Ground-state bootstrap of three coupled Kerr oscillators with two-photon driving

Bosonic modes a, b and c have, with no cut-off on the number of quanta,
  H = a†²a² + a†a + b†²b² − (b†² + b²) + 0.5c†²c² + (c†² + c²) − 2(a†b + b†a) − 0.5(a†b†c + c†ab).
Bound its lowest eigenvalue E₀ on both sides.

Bounds, including derived ones, are rounded outwards (lower ones down, upper ones up). Widths and growth factors come from the printed numbers.

Means are taken in a ground state, averaged over (a, b) → (−a, −b) and complex conjugation, so they are real. The equations of motion are
  [a, H] = 2a†a² − 0.5b†c + a − 2b
  [b, H] = 2b†b² − 0.5a†c − 2a − 2b†
  [c, H] = c†c² − 0.5ab + 2c†
Stationarity, ⟨[O, H]⟩ = 0, gives
  O = c: ⟨c†c²⟩ − 0.5⟨ab⟩ + 2⟨c⟩ = 0
  O = a²: 4⟨a†a³⟩ − ⟨b†ac⟩ + 4⟨a²⟩ − 4⟨ab⟩ = 0
  O = a†b: −2⟨a†b†a²⟩ + 2⟨b†²ab⟩ − 0.5⟨c†a²⟩ + 0.5⟨c†b²⟩ − 2⟨a†a⟩ − 2⟨ab⟩ − ⟨b†a⟩ + 2⟨b†b⟩ = 0
  O = ab: 2⟨a†a²b⟩ + 2⟨b†ab²⟩ − 0.5⟨a†ac⟩ − 0.5⟨b†bc⟩ − 2⟨a²⟩ + ⟨ab⟩ − 2⟨b†a⟩ − 2⟨b²⟩ − 0.5⟨c⟩ = 0
  O = b²: 4⟨b†b³⟩ − ⟨b†c†a⟩ − 4⟨ab⟩ + 2⟨b²⟩ − 4⟨b†b⟩ − 2 = 0
No operator lowers the ground energy, so ⟨O†[H, O]⟩ ≥ 0:
  O = a: −2⟨a†²a²⟩ + 0.5⟨c†ab⟩ − ⟨a†a⟩ + 2⟨b†a⟩ ≥ 0
  O = a†: 2⟨a†²a²⟩ − 0.5⟨c†ab⟩ + 5⟨a†a⟩ − 2⟨b†a⟩ + 1 ≥ 0
  O = b: −2⟨b†²b²⟩ + 0.5⟨c†ab⟩ + 2⟨b†a⟩ + 2⟨b²⟩ ≥ 0
  O = b†: 2⟨b†²b²⟩ − 0.5⟨c†ab⟩ − 2⟨b†a⟩ − 2⟨b²⟩ + 4⟨b†b⟩ ≥ 0
  O = a†a: 0.5⟨c†ab⟩ + 2⟨b†a⟩ ≥ 0
  O = a†b: 2⟨a†²b†a²b⟩ − 2⟨a†b†²ab²⟩ + 0.5⟨a†c†a²b⟩ − 0.5⟨b†c†ab²⟩ + 2⟨a†b†a²⟩ + 2⟨a†ab²⟩ + 5⟨a†b†ab⟩ − 2⟨b†²ab⟩ − 2⟨b†²b²⟩ + ⟨c†ab⟩ + 2⟨b†a⟩ + 2⟨b²⟩ + ⟨b†b⟩ ≥ 0

By themselves, squares O†O with O above degree 2 add nothing, since their leading terms can't cancel. They count in the rows that impose both ⟨O†O⟩ ≥ 0 and ⟨O†[H, O]⟩ ≥ 0. The table has the least and greatest ⟨H⟩ that the constraints allow, for all O up to a degree, from exactly checked semidefinite duals. The width between them is relative to 0.498, the best upper bound's gain over the best coherent state, whose energy is about −6.548.

constraints | free moments | lower | upper | width | seconds
squares only | 59 | −7.590 | none | — | 0.1
both, degree 2 | 111 | −7.583 | −2.385 | 10 | 0.6
both, degree 3 | 412 | −7.144 | −5.804 | 2.7 | 32

A trial state with 18 oscillator states a mode gives E₀ ≤ −7.046. With constraints left out at degree 3, each bound's distance from the opposite end of the best interval, [−7.144, −7.046], grows by the factor in brackets:

restriction | lower | upper
O above degree 2 only annihilates | −7.535 (×5.0) | −3.439 (×2.8)
O above degree 2 has at most one creation operator | −7.250 (×2.1) | −4.384 (×2.1)
no O above degree 2 mixes modes | −7.420 (×3.8) | −4.153 (×2.2)
⟨O†[H, O]⟩ ≥ 0 only to degree 2, stationarity kept | −7.155 (×1.1) | −4.686 (×1.8)
⟨O†O⟩ only to degree 2 | −7.561 (×5.3) | −4.326 (×2.1)

With ⟨H⟩ at most the trial state's energy, the constraints bound other means, beside uncertified values.

mean of | certified at degree 3 | an optimum with squares only
a†a | [1.20, 1.36] | 1.42
b†b | [1.91, 2.08] | 2.09
c†c | [2.24, 2.45] | 2.47
a†²a² | [1.00, 1.23] | 1.11
a†² + a² | [0.95, 1.15] | 0.86
a†b + b†a | [2.85, 3.15] | 3.18
a†b† + ab | [2.05, 2.31] | 1.99
a†b†ab | [2.21, 2.65] | 2.67

The best coherent state, rounded to a = 0.9 + 0.5i, b = 1.3 + 0.3i and c = 0.1 + 1.5i, gives E₀ ≤ −6.536. The ratio ⟨a†²a²⟩/⟨a†a⟩² is in [0.54, 0.86], so the number distribution is narrower than Poisson's.